Lattice gas on the cation lattice of the Th₃P₄ structure type, with V₁, V₂, V₃, V₄ and V₅

The infinite cation lattice of the Th₃P₄ structure type has sites (1,0,−2), (−2,1,0), (2,3,0), (0,−2,1), (3,0,2), (0,2,3), repeated with periods (4,4,4), (4,−4,4) and (−4,4,4), with metric R² = x² + y² + z². Each site has an occupation n = 0 or 1, and H = Σ V nᵢnⱼ, counting each pair once, with couplings labelled by symmetry class.

class | R² | example | pairs per site
1 | 14 | (−2,1,0) to (0,−2,1) | 4
2 | 20 | (−2,1,0) to (2,3,0) | 2
3 | 30 | (−2,1,0) to (3,0,2) | 4
4 | 46 | (6,1,0) to (0,−2,1) | 4
5 | 48 | (1,0,−2) to (−3,4,2) | 4

Bound the least energy per site E₀ at each density θ from 0 to 1/3, for (V₁, V₂, V₃, V₄, V₅) = (10, −6, 1, 4, 4).

With spatial averages θ = ⟨n⟩ and P = ⟨nᵢnⱼ⟩, the energy per site is E = 4V₁P₁ + 2V₂P₂ + 4V₃P₃ + 4V₄P₄ + 4V₅P₅. An inequality that holds in every state of a small cluster can be averaged over all the cluster's symmetry images. That makes it a linear constraint on these moments in any configuration, periodic or not. Below, a, b, c, … are the values on a cluster's sites, in order, and brackets give the classes of their pairs. Coexisting domains of two structures attain the chord between their points (θ, E). Kanamori's method proves a chord to be E₀ by writing E minus the chord as a sum of nonnegative terms.

For (10, −6, 1, 4, 4), E = 40P₁ − 12P₂ + 4P₃ + 16P₄ + 16P₅. A search of periodic cells suggests these structures, with moments (θ, P₁, P₂, P₃, P₄, P₅):
I: the empty lattice; (0, 0, 0, 0, 0, 0); E = 0
II: particles only where x ≡ 1, 7 mod 8 (12-site cell, space group P222₁); (1/6, 0, 1/12, 0, 0, 0); E = −1
III: particles only where z ≡ 1, 6, 11 mod 12 (18-site cell, space group I2₁2₁2₁); (2/9, 0, 1/9, 1/18, 0, 0); E = −10/9
IV: particles only where y ≡ 1 mod 2 (6-site cell, space group I-42d); (1/3, 0, 1/3, 0, 0, 1/3); E = 4/3

On the triangle a (−2,1,0), b (2,3,0), c (−2,−1,4) [ab, ac in class 2; bc in 5], the integer N = b+c−a has ⟨N⟩ = θ and ⟨N²⟩ = 3θ − 4P₂ + 2P₅, so N(N−1) ≥ 0 gives L₁ = θ − 2P₂ + P₅ ≥ 0.
Chord I–II is exact, as E + 6θ = 6L₁ + 40P₁ + 4P₃ + 16P₄ + 10P₅ ≥ 0.
On the 8-site cluster a (−4,2,−3), b (1,0,−2), c (−4,−2,−1), d (2,3,0), e (0,−2,1), f (−3,4,2), g (0,2,3), k (−2,−1,4), add these lines, whose means follow the arrows:
  −(b + d + f + g + k) → −5θ
  bd + dg + fg + gk → 4P₁
  −(ac + ce) → −2P₂
  bc + bg + ck + de + df + fk → 6P₃
  ad + bk + cf → 3P₄
  ae + bf + cg + dk → 4P₅
Over 2⁸ states the least sum is −1, so L₂ = 1 − 5θ + 4P₁ − 2P₂ + 6P₃ + 3P₄ + 4P₅ ≥ 0.
Chord II–III is exact, as E − (−2θ − 2/3) = (16/3)L₁ + (2/3)L₂ + (112/3)P₁ + 14P₄ + 8P₅ ≥ 0.
On the tetrahedron a (−2,1,0), b (2,3,0), c (0,6,1), d (3,0,2) [bc, bd in 1; ab in 2; ac, ad in 3; cd in 4], N = b+c+d−a has ⟨N⟩ = 2θ and ⟨N²⟩ = 4θ + 4P₁ − 2P₂ − 4P₃ + 2P₄, so N(N−1) ≥ 0 gives L₃ = θ + 2P₁ − P₂ − 2P₃ + P₄ ≥ 0.
On a (1,0,−2), b (−4,−2,−1), c (−2,1,0), d (−3,4,2), e (0,2,3) [ac, bc, cd, ce, de in 1; ab, ae in 3; bd in 4; ad, be in 5], N = a+b+c+d+e has ⟨N⟩ = 5θ and ⟨N²⟩ = 5θ + 10P₁ + 4P₃ + 2P₄ + 4P₅, so (N−1)(N−2) ≥ 0 gives L₄ = 1 − 5θ + 5P₁ + 2P₃ + P₄ + 2P₅ ≥ 0.
Chord III–IV is exact, as E − (22θ − 6) = 4L₁ + 4L₃ + 6L₄ + 2P₁ + 6P₄ ≥ 0.

So at chemical potential μ the ground state has θ = 1/6 for −6 < μ < −2 and θ = 2/9 for −2 < μ < 22. A linear program at fixed θ also bounds E₀, starting from the range that the one-site moment leaves each term alone (Fréchet's inequalities). The table gives its bound at the θ of II, III and IV as larger clusters are admitted, and the worst gap there, relative to the 52/9 by which IV beats a random arrangement with the same θ, which has E = 64/9.

θ | 1/6 | 2/9 | 1/3 | gap
each term alone (Fréchet) | −2 | −8/3 | −4 | 92%
plus L on ≤ 3 sites | −1 | −4/3 | −2 | 58%
plus L on ≤ 4 sites | −1 | −4/3 | −2 | 58%
plus L on ≤ 5 sites | −1 | −10/9 | 4/3 | 0
plus L on ≤ 8 sites | −1 | −10/9 | 4/3 | 0

The searches whose results were kept took 0.1 s, with candidate clusters and inequalities already listed.